Staging in an intercalation compound, with V₂, V₃, V₄, V₅, V₆, W and μ

Each gallery of an infinite layered host is empty or full, n = 0 or 1, and full galleries must be at least 2 apart. The energy is the sum over i of w = V₂nᵢ₋₂nᵢ + V₃nᵢ₋₃nᵢ + V₄nᵢ₋₄nᵢ + V₅nᵢ₋₅nᵢ + V₆nᵢ₋₆nᵢ + Wnᵢ₋₄nᵢ₋₂nᵢ − μnᵢ. Bound the least energy per gallery, E₀, over all sequences, for (V₂, V₃, V₄, V₅, V₆, W, μ) = (3, 3, 2, 2, 2, 1, 9), (4, 2, −1, 1, 2, 2, 12) and (−1, 6, 4, −4, −2, 1, 1).

A sequence is a walk v → v′ on 21 states, the last six symbols, and w(x) is the cost of appending x, with × if that is forbidden. For any function u, u(v′) − u(v) telescopes, so E₀ ≥ min [w + u(v′) − u(v)] over all steps. Any cycle's mean cost is an upper bound, and the best u reaches the minimum mean cycle.

For (3, 3, 2, 2, 2, 1, 9), no step is cheaper than appending 1 to 000000, so E₀ ≥ −9. Howard's policy iteration chooses one step p from each state, at first the cheapest. It keeps the best cycle, reroutes the states that miss it, and solves u(v) = w − (cycle mean) + u(v′) along p. The next round takes the steps of least w + u(v′). The table gives each round's p, after rerouting, and its u.

v | w(0) | w(1) | p₁ | u₁ | p₂ | u₂ | p₃ | u₃ | p₄ | u₄ | p₅ | u₅
000000 | 0 | −9 | 1 | −31/2 | 1 | −31/5 | 1 | −49/9 | 1 | −37/7 | 1 | −37/7
000001 | 0 | × | 0 | −7 | 0 | 7/5 | 0 | 16/9 | 0 | 13/7 | 0 | 13/7
000010 | 0 | −6 | 1 | −15/2 | 0 | 0 | 1 | 0 | 1 | 0 | 1 | 0
000100 | 0 | −6 | 1 | −21/2 | 0 | −7/5 | 1 | −4/9 | 1 | −2/7 | 1 | −2/7
000101 | 0 | × | 0 | −2 | 0 | 7/5 | 0 | 38/9 | 0 | 29/7 | 0 | 29/7
001000 | 0 | −7 | 1 | −23/2 | 0 | −14/5 | 1 | −13/9 | 0 | −10/7 | 1 | −12/7
001001 | 0 | × | 0 | −5 | 0 | 7/5 | 0 | 34/9 | 0 | 27/7 | 0 | 27/7
001010 | 0 | −3 | 1 | −5/2 | 0 | 0 | 1 | 22/9 | 0 | 16/7 | 0 | 16/7
010000 | 0 | −7 | 1 | −27/2 | 1 | −21/5 | 1 | −31/9 | 1 | −23/7 | 1 | −23/7
010001 | 0 | × | 0 | −5 | 0 | 7/5 | 0 | 34/9 | 0 | 24/7 | 0 | 24/7
010010 | 0 | −4 | 1 | −11/2 | 0 | 0 | 1 | 2 | 1 | 2 | 1 | 2
010100 | 0 | −4 | 1 | −17/2 | 0 | −7/5 | 0 | 1/9 | 0 | 3/7 | 0 | 3/7
010101 | 0 | × | 0 | 0 | 0 | 7/5 | 0 | 11/3 | 0 | 29/7 | 0 | 29/7
100000 | 0 | −7 | 1 | −27/2 | 0 | −24/5 | 0 | −11/3 | 0 | −24/7 | 0 | −24/7
100001 | 0 | × | 0 | −7 | 0 | 7/5 | 0 | 16/9 | 0 | 13/7 | 0 | 13/7
100010 | 0 | −4 | 1 | −11/2 | 0 | 0 | 1 | 2 | 0 | 11/7 | 0 | 11/7
100100 | 0 | −4 | 1 | −17/2 | 0 | −7/5 | 0 | 1/3 | 0 | 3/7 | 0 | 1/7
100101 | 0 | × | 0 | −2 | 0 | 7/5 | 0 | 38/9 | 0 | 29/7 | 0 | 29/7
101000 | 0 | −5 | 1 | −19/2 | 0 | −14/5 | 0 | −5/3 | 0 | −10/7 | 0 | −10/7
101001 | 0 | × | 0 | −5 | 0 | 7/5 | 0 | 34/9 | 0 | 27/7 | 0 | 27/7
101010 | 0 | −1 | 1 | −1/2 | 0 | 0 | 0 | 17/9 | 0 | 16/7 | 0 | 16/7

Gaps are relative to the full range of the energy per gallery, from the minimum to the maximum mean cycle, 13/7.
Round 1: repeating (01) gives E₀ ≤ −1/2. The worst step, 101010 → 010100, gives E₀ ≥ −17/2 + 1/2 = −8, a gap of 404%.
Round 2: repeating (00010) gives E₀ ≤ −7/5. The worst step, 000010 → 000101, gives E₀ ≥ −6 + 7/5 = −23/5, a gap of 172%.
Round 3: repeating (101000010) gives E₀ ≤ −16/9. The worst step, 100010 → 000100, gives E₀ ≥ −4/9 − 2 = −22/9, a gap of 36%.
Round 4: repeating (1000010) gives E₀ ≤ −13/7. The worst step, 001000 → 010001, gives E₀ ≥ −7 + 24/7 + 10/7 = −15/7, a gap of 15%.
Round 5: repeating (1000010) gives E₀ ≤ −13/7. Take u = u₅. Then no excess Δ = w + u(v′) − u(v) + 13/7 is negative:

v | u | Δ(0) | Δ(1)
000000 | −37/7 | 13/7 | 0
000001 | 13/7 | 0 | ×
000010 | 0 | 11/7 | 0
000100 | −2/7 | 3/7 | 0
000101 | 29/7 | 0 | ×
001000 | −12/7 | 2/7 | 0
001001 | 27/7 | 0 | ×
001010 | 16/7 | 0 | 5/7
010000 | −23/7 | 12/7 | 0
010001 | 24/7 | 0 | ×
010010 | 2 | 0 | 0
010100 | 3/7 | 0 | 9/7
010101 | 29/7 | 0 | ×
100000 | −24/7 | 0 | 1/7
100001 | 13/7 | 0 | ×
100010 | 11/7 | 0 | 3/7
100100 | 1/7 | 0 | 11/7
100101 | 29/7 | 0 | ×
101000 | −10/7 | 0 | 12/7
101001 | 27/7 | 0 | ×
101010 | 16/7 | 0 | 19/7

Δ vanishes along 000101 → 001010 → 010100 → 101000 → 010000 → 100001 → 000010 → 000101, which repeats (0000101), with spacings 5 and 2, so E₀ = (V₂ + V₅ − 2μ)/7 = −13/7. The only other such cycle, (0001001), shares no state with it, so there is no residual entropy. Now vary μ alone. As E₀ is concave, certificates at the crossings and limits (not shown) prove the whole table.

a ground state | E₀ | range
(0) | 0 | μ ≤ 0
(0000001) | −μ/7 | 0 ≤ μ ≤ 21/5
(000000101) | (3 − 2μ)/9 | 21/5 ≤ μ ≤ 6
(0000101) | (5 − 2μ)/7 | 6 ≤ μ ≤ 32/3
(000010101) | (11 − 3μ)/9 | 32/3 ≤ μ ≤ 67/6
(0010101) | (16 − 3μ)/7 | 67/6 ≤ μ ≤ 24
(01) | (8 − μ)/2 | μ ≥ 24

For (4, 2, −1, 1, 2, 2, 12), no step is cheaper than appending 1 to 001000, so E₀ ≥ −1 − 12 = −13.

v | w(0) | w(1) | p₁ | u₁ | p₂ | u₂ | p₃ | u₃
000000 | 0 | −12 | 1 | −29/2 | 1 | −15/7 | 1 | −3
000001 | 0 | × | 0 | −5 | 0 | 46/7 | 0 | 40/7
000010 | 0 | −8 | 1 | −15/2 | 0 | 23/7 | 1 | 17/7
000100 | 0 | −10 | 1 | −23/2 | 1 | 0 | 1 | 0
000101 | 0 | × | 0 | −2 | 0 | 53/7 | 0 | 50/7
001000 | 0 | −13 | 1 | −27/2 | 1 | −22/7 | 1 | −22/7
001001 | 0 | × | 0 | −4 | 0 | 47/7 | 0 | 47/7
001010 | 0 | −7 | 1 | −9/2 | 0 | 30/7 | 1 | 27/7
010000 | 0 | −11 | 1 | −27/2 | 1 | −8/7 | 1 | −2
010001 | 0 | × | 0 | −3 | 0 | 46/7 | 0 | 46/7
010010 | 0 | −7 | 1 | −13/2 | 0 | 24/7 | 0 | 24/7
010100 | 0 | −9 | 1 | −21/2 | 1 | 1 | 1 | 1
010101 | 0 | × | 0 | 0 | 0 | 53/7 | 0 | 53/7
100000 | 0 | −10 | 1 | −25/2 | 1 | −1/7 | 1 | −1
100001 | 0 | × | 0 | −5 | 0 | 46/7 | 0 | 40/7
100010 | 0 | −6 | 1 | −11/2 | 0 | 23/7 | 0 | 23/7
100100 | 0 | −8 | 1 | −19/2 | 0 | 1/7 | 0 | 1/7
100101 | 0 | × | 0 | −2 | 0 | 53/7 | 0 | 50/7
101000 | 0 | −11 | 1 | −23/2 | 1 | −8/7 | 1 | −8/7
101001 | 0 | × | 0 | −4 | 0 | 47/7 | 0 | 47/7
101010 | 0 | −5 | 1 | −5/2 | 0 | 30/7 | 0 | 30/7

Gaps are relative to the full range, 23/7.
Round 1: repeating (01) gives E₀ ≤ −5/2. The worst step, 101010 → 010100, gives E₀ ≥ −21/2 + 5/2 = −8, a gap of 167%.
Round 2: repeating (1000100) gives E₀ ≤ −23/7. A worst step, 000010 → 000101, gives E₀ ≥ −8 + 53/7 − 23/7 = −26/7, a gap of 13%.
Round 3: repeating (1000100) gives E₀ ≤ −23/7. Take u = u₃. Then no excess Δ = w + u(v′) − u(v) + 23/7 is negative:

v | u | Δ(0) | Δ(1)
000000 | −3 | 23/7 | 0
000001 | 40/7 | 0 | ×
000010 | 17/7 | 6/7 | 0
000100 | 0 | 1/7 | 0
000101 | 50/7 | 0 | ×
001000 | −22/7 | 31/7 | 0
001001 | 47/7 | 0 | ×
001010 | 27/7 | 3/7 | 0
010000 | −2 | 30/7 | 0
010001 | 46/7 | 0 | ×
010010 | 24/7 | 0 | 0
010100 | 1 | 8/7 | 0
010101 | 53/7 | 0 | ×
100000 | −1 | 9/7 | 0
100001 | 40/7 | 0 | ×
100010 | 23/7 | 0 | 8/7
100100 | 1/7 | 0 | 13/7
100101 | 50/7 | 0 | ×
101000 | −8/7 | 17/7 | 0
101001 | 47/7 | 0 | ×
101010 | 30/7 | 0 | 11/7

Δ vanishes along 001001 → 010010 → 100100 → 001000 → 010001 → 100010 → 000100 → 001001, which repeats (0001001), with spacings 4 and 3, so E₀ = (V₃ + V₄ − 2μ)/7 = −23/7. Other cycles, such as (0010101), have no excess either. In all, 14 steps on 13 states lie on such cycles. The largest eigenvalue of their adjacency matrix is the root 1.1041 of x⁷ − 2, whose logarithm, 0.099, is the residual entropy per gallery. Now vary μ alone.

a ground state | E₀ | range
(0) | 0 | μ ≤ −1
(0001) | (−1 − μ)/4 | −1 ≤ μ ≤ 11
(0001001) | (1 − 2μ)/7 | 11 ≤ μ ≤ 12
(0010101) | (13 − 3μ)/7 | 12 ≤ μ ≤ 23
(01) | (7 − μ)/2 | μ ≥ 23

For (−1, 6, 4, −4, −2, 1, 1), no step is cheaper than appending 1 to 010010, so E₀ ≥ −1 − 4 − 1 = −6.

v | w(0) | w(1) | p₁ | u₁
000000 | 0 | −1 | 1 | 1
000001 | 0 | × | 0 | 1
000010 | 0 | −2 | 1 | 0
000100 | 0 | 5 | 0 | −1
000101 | 0 | × | 0 | 1
001000 | 0 | 3 | 0 | −2
001001 | 0 | × | 0 | −3
001010 | 0 | 3 | 0 | 0
010000 | 0 | −5 | 1 | −3
010001 | 0 | × | 0 | −1
010010 | 0 | −6 | 1 | −4
010100 | 0 | 1 | 0 | −1
010101 | 0 | × | 0 | 1
100000 | 0 | −3 | 1 | −1
100001 | 0 | × | 0 | 1
100010 | 0 | −4 | 1 | −2
100100 | 0 | 3 | 0 | −1
100101 | 0 | × | 0 | 1
101000 | 0 | 1 | 0 | −2
101001 | 0 | × | 0 | −3
101010 | 0 | 1 | 0 | 0

Round 1: repeating (1000010) gives E₀ ≤ −1. Take u = u₁. Then no excess Δ = w + u(v′) − u(v) + 1 is negative:

v | u | Δ(0) | Δ(1)
000000 | 1 | 1 | 0
000001 | 1 | 0 | ×
000010 | 0 | 0 | 0
000100 | −1 | 0 | 4
000101 | 1 | 0 | ×
001000 | −2 | 0 | 5
001001 | −3 | 0 | ×
001010 | 0 | 0 | 5
010000 | −3 | 3 | 0
010001 | −1 | 0 | ×
010010 | −4 | 4 | 0
010100 | −1 | 0 | 0
010101 | 1 | 0 | ×
100000 | −1 | 3 | 0
100001 | 1 | 0 | ×
100010 | −2 | 2 | 0
100100 | −1 | 0 | 2
100101 | 1 | 0 | ×
101000 | −2 | 0 | 3
101001 | −3 | 0 | ×
101010 | 0 | 0 | 3

Δ vanishes along 100001 → 000010 → 000100 → 001000 → 010000 → 100001, which repeats (00001), which is stage 5, so E₀ = (V₅ − μ)/5 = −1. Other cycles, such as (00101) and (0000101), have no excess either. In all, 14 steps on 12 states lie on such cycles. The largest eigenvalue of their adjacency matrix is the root 1.1793 of x¹⁰ − 2x⁵ − x³ + 1, whose logarithm, 0.165, is the residual entropy per gallery. Now vary μ alone.

a ground state | E₀ | range
(0) | 0 | μ ≤ −4
(00001) | (−4 − μ)/5 | −4 ≤ μ ≤ 1
(00101) | (−3 − 2μ)/5 | 1 ≤ μ ≤ 16
(01) | (2 − μ)/2 | μ ≥ 16